The second [3,1]S level of four electrons on a many-valley donor of charge 6, by projecting the repulsion

In an isotropic effective-mass model, four electrons with spin and valley labels are bound to a fixed charge Z = 6. In the continuum and in effective hartree, H = Σᵢ(pᵢ²/2 − 6/rᵢ) + Σᵢ<ⱼ 1/rᵢⱼ. The sector [3,1]S has an orbital function of Young symmetry [3,1] (three electrons can share an orbital, but not four), L = 0 and even parity, with multiplets at E₁ ≤ E₂ ≤ …. Enclose E₂.

Bounds and ranges are rounded outwards (lower ends down, upper ends up), with the blocks' levels rounded down. The shares kept and each step's gap come from the printed numbers.

Without repulsion the orbitals lie at −18/n², and [3,1]S begins with 1s³2s at −58.5; 1s³3s at −56; 1s³4s at −55.125. So E₂ ≥ −56. As Z → ∞ the second level becomes 1s³3s. The hydrogenic Slater integrals of 1s³3s, in units of Z, are F⁰ = 5/8 for 1s²; F⁰ = 815/8192, G⁰ = 189/32768 for 1s3s.

For a projector P on pair functions, Cauchy–Schwarz gives 1/r₁₂ ≥ P(P r₁₂ P)⁻¹P (Bazley). With a single function this replaces ⟨1/r₁₂⟩ by 1/⟨r₁₂⟩. At Z = 6 the six pairs of 1s³3s [3,1]S are:
pair | number | ⟨1/r₁₂⟩ | ⟨r₁₂⟩ | share kept
1s² [2]S | 3 | F⁰ = 3.750 | 0.3646 | 73%
1s3s [1,1]S | 2 | F⁰ − G⁰ = 0.5623 | 2.269 | 78%
1s3s [2]S | 1 | F⁰ + G⁰ = 0.6315 | 2.265 | 70%
Summed over pairs, that keeps 9.55 of a repulsion of 13.0.

Let P cover all pairs from 1s–3s, so that an electron outside this set feels no repulsion. Lower all omitted orbitals of each l to the first of them, written for instance ≥4s (Fox). This comparison Hamiltonian splits into blocks. The inner block, with all four in the set, has 15 states, starting at −47.131 and −45.967. The others have infinitely degenerate levels. Here are the lowest few, one for each symmetry of the core, which is named by its largest component:
1s³ [3]S + ≥4s: −45.516 − 18/16 ≥ −46.641
1s² [2]S + ≥2p, ≥2p: −33.160 − 18/4 − 18/4 ≥ −42.160
The first undercuts −45.967, so E₂ ≥ −46.641.

Next we add hydrogenic shells or compact orbitals r^(l+j) exp(−12r), j = 0, 1, …, whose one-electron levels are also replaced by lower bounds. Compact (1,1) means one s and one p in all. At each step E₂ lies above the lesser of the two block columns, and below full CI in the same orbitals, all verified in interval arithmetic. Gaps are relative to 11.856, the best CI energy's rise above −56, and times leave out the integrals and the other moves.
step | added | states | inner block's second level | lowest other block | CI | gap | seconds | other moves tried, and their gaps
1 | 1s–3s | 15 | −45.967 | [3]S + ≥4s at −46.641 | −42.775 | 33% | 0.06 | –
2 | 4s–5s | 105 | −46.115 | [3]S + ≥6s at −45.987 | −43.790 | 20% | 0.02 | compact (1,1): 21%
3 | compact (1,1) | 246 | −44.922 | [3]S + ≥6s at −44.796 | −43.945 | 8.2% | 0.07 | 6s: 20%
4 | compact (2,2,1) | 673 | −44.505 | [3]S + ≥6s at −44.385 | −44.088 | 3.5% | 0.2 | 6s: 8.2%
5 | compact (3,3,2,1) | 2120 | −44.369 | [3]S + ≥6s at −44.256 | −44.128 | 2.0% | 0.7 | 6s: 3.5%; 2p: 3.4%
6 | compact (5,4,3,2) | 7086 | −44.310 | [3]S + ≥6s at −44.206 | −44.140 | 1.4% | 1.2 | 6s: 2.0%; 2p: 2.0%
7 | compact (7,6,5,4,3) | 49760 | −44.257 | [3]S + ≥6s at −44.157 | −44.144 | 0.95% | 11 | 6s: 1.4%; 2p: 1.4%
Step 2 moves the limiting block's ≥4s to ≥6s, worth 18(1/16 − 1/36) = 0.625, and the bound, now set by the inner block, gains 0.526. Thus −44.257 ≤ E₂ ≤ −44.144, from step 7.

These diagnostics are uncertified, and use unrounded values. The last CI state's repulsion of 10.7 comes mainly from the pair symmetries below. The fourth column is the share that the projection misses in each step's own CI state. The last is how far the second inner level, whichever state that then is, falls if this symmetry's repulsion is dropped.
symmetry | pairs | repulsion | missed at steps 1–7 | fall
[2]S | 4.00 | 10.0 | 23%, 20%, 5.5%, 2.8%, 2.0%, 1.6%, 1.1% | 10.8
[1,1]S | 2.00 | 0.675 | 22%, 1.9%, 1.5%, 1.2%, 0.87%, 0.58%, 0.30% | 0.827
In all 0.11 is missed, 98% of it in [2]S pairs, against a last gap of 0.113. Traces aside, the CI state (in brackets, the inner block's) has 3.997 (3.997) s and 0.003 (0.003) p electrons, and in unscreened orbitals it includes 58% (56%) 1s³4s, 31% (32%) 1s³3s, 6.6% (6.7%) 1s³2s and 1.7% (1.6%) 1s²2s4s.

The [3,1]S continuum starts at the lowest [3]S level of three electrons, which a separate calculation puts in [−43.56, −43.55]. So E₂ is bound by 0.58 to 0.71. Step 7's other eigenvalues put E₁ in [−45.152, −45.027]. With the inner block's next level in place of its second, the best step gives only E₃ ≥ −44.157, which proves no gap above E₂.

Beyond first order, Δ = E₂ + (14/9)Z² − 2.16769Z lies in [−1.264, −1.150]. Projection and CI at other charges give:
Z = 4 (1s–9s, 2p + 25 compact): E₂ in [−17.438, −17.376], Δ in [−1.220, −1.157]
Z = 10 (1s–4s + 25 compact): E₂ in [−135.262, −135.007], Δ in [−1.384, −1.128]